Bound states of a waveguide junction with three leads

· A · · · ↑
· B · C D E
· F G H I ·
· J K L M N
← O · P · ↓

The lettered columns are 4, 3, 5, 5 and 5 wide, and the rows, from the top, 3, 4, 4, 5 and 5 high. Each arrow continues its row or column to infinity. With hard walls, bound the eigenvalues λₙ of −∇² below the continuum.

Bounds are rounded outwards (lower ones down, upper ones up). Gaps and binding energies come from the printed numbers.

The leads are 5 wide, so the continuum's edge is π²/25 = 0.3947842. Hersch's method gives each shared border its own number p, and adds p∫ψ² over that border to the energy on one side and −p∫ψ² on the other, which changes nothing in total. Each piece then separates into intervals with these Robin coefficients at their ends (∞ at walls), and λ₁ is at least the lowest piece's level. The table gives each interval's two coefficients and its ground state, with rounded constants and coordinates measured within the piece, and adds up the exact levels, each rounded down.

piece | x ends: ground state | y ends: ground state | level ≥
A | (∞, ∞): sin(πx/4) | (−0.73, ∞): sinh(0.710(3−y)) | 0.616 − 0.504 = 0.112
B | (∞, ∞): sin(πx/4) | (−0.71, 0.73): sinh(0.710(4−y) + 2.1) | 0.616 − 0.505 = 0.111
C | (∞, 0.09): sin(0.363x) | (−0.29, ∞): sinh(0.176(4−y)) | 0.131 − 0.031 = 0.100
D | (−0.09, 0.49): sin(0.146(5−x) + 0.29) | (−0.13, ∞): sin(0.286(4−y)) | 0.021 + 0.081 = 0.102
E | (−0.49, ∞): sinh(0.482(5−x)) | (∞, 0.54): sin(0.580y) | −0.233 + 0.336 = 0.103
F | (∞, −0.21): sin(0.170x) | (−0.04, 0.71): sin(0.266(4−y) + 0.36) | 0.029 + 0.070 = 0.099
G | (0.21, −0.2): sinh(0.196x + 1.7) | (−0.03, ∞): sin(0.373(4−y)) | −0.039 + 0.138 = 0.099
H | (0.2, 0.05): cos(0.204x − 0.78) | (0.02, 0.29): cos(0.240y − 0.083) | 0.041 + 0.057 = 0.098
I | (−0.05, ∞): sin(0.279(5−x)) | (−0.02, 0.13): cos(0.147y + 0.14) | 0.077 + 0.021 = 0.098
J | (∞, −0.2): sin(0.190x) | (0.49, 0.04): sin(0.251y + 0.47) | 0.036 + 0.063 = 0.099
K | (0.2, −0.14): sinh(0.0869x + 0.47) | (∞, 0.03): sin(0.332y) | −0.008 + 0.110 = 0.102
L | (0.14, 0.15): cos(0.227x − 0.55) | (0.54, −0.02): sin(0.219y + 0.39) | 0.051 + 0.047 = 0.098
M | (−0.15, 0.38): sinh(0.0893(5−x) + 0.24) | (∞, 0.02): sin(0.326y) | −0.008 + 0.106 = 0.098
N | (−0.38, ∞): sinh(0.360(5−x)) | (0.54, ∞): sin(0.482(5−y)) | −0.130 + 0.232 = 0.102
O | (0.54, ∞): sin(0.580(4−x)) | (∞, −0.49): sinh(0.482y) | 0.336 − 0.233 = 0.103
P | (∞, ∞): sin(πx/5) | (∞, −0.54): sinh(0.535y) | 0.394 − 0.287 = 0.107

The leads at E, N and O, with p = −0.54, have π²/25 − 0.54² ≥ 0.103. So λ₁ ≥ 0.098.

Cutting off a lead 1.5 widths down with a Robin wall of coefficient κ leaves a tail that costs at least its threshold minus κ². So λₙ is at least the smaller of that and the cut region's n-th level, which finite elements bound by Lehmann–Goerisch. The same functions, with tails that decay at the rate κ, give upper bounds. Binding is the edge minus the upper bound.

n | κ | lower | upper | binding/edge | gap/binding
1 | 0.5342 | 0.109349 | 0.109351 | 72.3% | 0.00070%
2 | 0.4305 | 0.209386 | 0.209388 | 47.0% | 0.0011%
3 | 0.3331 | 0.283779 | 0.283785 | 28.1% | 0.0054%
4 | 0.2326 | 0.340619 | 0.340629 | 13.7% | 0.018%
5 | 0.04624 | 0.3926346 | 0.3926425 | 0.54% | 0.37%

Neumann cuts at the arrows' tails leave level 6 at or above 0.4021, so exactly five levels lie below the edge. The maps give the trial probabilities in percent (uncertified), with the sign of ψ, or ± where both signs matter.

n = 1, with under 1% in the leads:
<1  ·  ·  ·  ·
<1  ·  4  3 <1
 1  5 28 13  ·
 2  7 26 10 <1
<1  ·  1  ·  ·

n = 2, with under 1% in the leads:
 <1   ·   ·   ·   ·
 <1   ·  −4  −7  <1
 +8 +11  ±7 −16   ·
+13 +20  ±7  −6  −1
 <1   ·  <1   ·   ·

n = 3, with 1% in the leads:
 <1   ·   ·   ·   ·
 <1   · −12 −12  −1
 −3  −3  −9  ±6   ·
 −2  ±1 +22 +21  +4
 <1   ·  +3   ·   ·

n = 4, with 7% in the leads:
 <1   ·   ·   ·   ·
 <1   ·  −1  +1  <1
 +7  ±2  −8  +6   ·
+12  ±3 −12 +19 +19
 +1   ·  −2   ·   ·

n = 5, with 58% in the leads:
 <1   ·   ·   ·   ·
 <1   ·  +2  −3  −4
 <1  +1  +7  −3   ·
 −3  ±1  ±2  ±2 +10
 −3   ·  −1   ·   ·